16 free fermions in a decomino

· A B C ·
· D E F G
H I · J ·

A to J are unit squares. Spinless fermions fill the lowest 16 levels λₙ of the continuum −∇² in their union, which has hard walls. Bound each level and the total energy. Which level is sin πx sin πy?

Bounds are rounded outwards (lower ones down, upper ones up). Gaps and percentages come from the printed bounds.

With area 10, the Li–Yau bound on the sum is 2π×16²/10 ≥ 160.8. Cutting the region into rectangles, and freeing each side that isn't entirely wall, lowers every level. A rectangle's levels are π² times the sum of (half-waves/length)² along x and y:

piece | size | hard on | levels/π²
ABCDEF | 3×2 | left, top | (1/6)² + (1/4)² = 13/144; (1/2)² + (1/4)² = 5/16; (1/6)² + (3/4)² = 85/144; (5/6)² + (1/4)² = 109/144; (1/2)² + (3/4)² = 13/16; (5/6)² + (3/4)² = 181/144; (7/6)² + (1/4)² = 205/144; (1/6)² + (5/4)² = 229/144; (1/2)² + (5/4)² = 29/16; (7/6)² + (3/4)² = 277/144; (5/6)² + (5/4)² = 325/144; (3/2)² + (1/4)² = 37/16; too high: (3/2)² + (3/4)² = 45/16
G | 1×1 | right, bottom, top | (1/2)² + 1 = 5/4; too high: (3/2)² + 1 = 13/4
HI | 2×1 | left, right, bottom | (1/2)² + (1/2)² = 1/2; 1 + (1/2)² = 5/4; too high: (1/2)² + (3/2)² = 5/2
J | 1×1 | left, right, bottom | 1 + (1/2)² = 5/4; too high: 1 + (3/2)² = 13/4

Hard partitions raise every level:

piece | size | levels/π²
ABCDEF | 3×2 | (1/3)² + (1/2)² = 13/36; (2/3)² + (1/2)² = 25/36; (1/3)² + 1 = 10/9; 1 + (1/2)² = 5/4; (2/3)² + 1 = 13/9; 1 + 1 = 2; (4/3)² + (1/2)² = 73/36; (1/3)² + (3/2)² = 85/36; (2/3)² + (3/2)² = 97/36; (4/3)² + 1 = 25/9; (5/3)² + (1/2)² = 109/36; 1 + (3/2)² = 13/4; too high: (5/3)² + 1 = 34/9
G, J | 1×1 | 1 + 1 = 2; too high: 1 + 2² = 5
HI | 2×1 | (1/2)² + 1 = 5/4; 1 + 1 = 2; (3/2)² + 1 = 13/4; too high: (1/2)² + 2² = 17/4

Crouzeix–Raviart levels μₙ on triangles of diameter at most h give 1/λₙ ≤ 1/μₙ + (0.1893h)² (Liu). This proves λ₁₈ ≥ 31.9, which lets the Lehmann–Goerisch method turn 17 piecewise polynomial Ritz functions into lower bounds. Level by level, there are four lower bounds and two upper ones:

n | ≥ cut | ≥ enclosing 5×3 box | ≥ Liu | ≥ Lehmann | ≤ Ritz | ≤ partitioned
1 | 0.89 | 1.49 | 3.28 | 3.29983 | 3.29985 | 3.57
2 | 3.08 | 2.67 | 5.82 | 5.87038 | 5.87040 | 6.86
3 | 4.93 | 4.64 | 8.56 | 8.65472 | 8.65477 | 10.97
4 | 5.82 | 4.78 | 9.84 | 9.92951 | 9.92955 | 12.34
5 | 7.47 | 5.96 | 11.15 | 11.22978 | 11.22981 | 12.34
6 | 8.01 | 7.41 | 12.53 | 12.62594 | 12.62597 | 14.26
7 | 12.33 | 7.93 | 14.58 | 14.70409 | 14.70413 | 19.74
8 | 12.33 | 10.26 | 15.01 | 15.12484 | 15.12487 | 19.74
9 | 12.33 | 10.70 | 17.11 | 17.23316 | 17.23318 | 19.74
10 | 12.40 | 10.96 | 19.60 | 19.73920 | 19.73921 | 19.74
11 | 14.05 | 11.44 | 19.63 | 19.81132 | 19.81137 | 20.02
12 | 15.69 | 13.42 | 22.10 | 22.36054 | 22.36064 | 23.31
13 | 17.88 | 14.25 | 23.17 | 23.41861 | 23.41877 | 26.60
14 | 18.98 | 15.30 | 25.14 | 25.44538 | 25.44570 | 27.42
15 | 22.27 | 16.18 | 27.16 | 27.49020 | 27.49074 | 29.89
16 | 22.82 | 17.94 | 27.78 | 28.16904 | 28.16967 | 32.08

Below, bracketing sums the cut and partitioned columns, and the finer Liu row and the last row sum theirs. The other rows are separate runs. Rows with a polynomial degree use Lehmann–Goerisch and Ritz, on meshes that are plain or graded towards the re-entrant corners. Liu's totals are compared with the last upper bound.

method | size | total ≥ | total ≤ | gap/upper | time
bracketing | 4 and 4 pieces | 191 | 299 | 36% | –
Liu, h = 0.35 | 444 edges | 232.8 | – | 12% | 50 ms
Liu, h = 0.088 | 7536 edges | 262.4 | – | 1.0% | 0.9 s
degree 2 | 125 functions | no bound, as Ritz value 17 is 33.38 | 277.6 | – | 9 ms
degree 3 | 307 functions | 259.3 | 266.0 | 2.5% | 30 ms
degree 3, graded | 817 functions | 263.9 | 265.4 | 0.57% | 70 ms
degree 5, graded | 3811 functions | 265.1065 | 265.1087 | 0.00083% | 0.3 s

The function sin πx sin πy vanishes on every grid line, so 2π² = 19.739… is an exact level. Only the enclosure of λ₁₀ contains it, so it is that level, and simple. It has 10 nodal domains, which is all that Courant's theorem allows.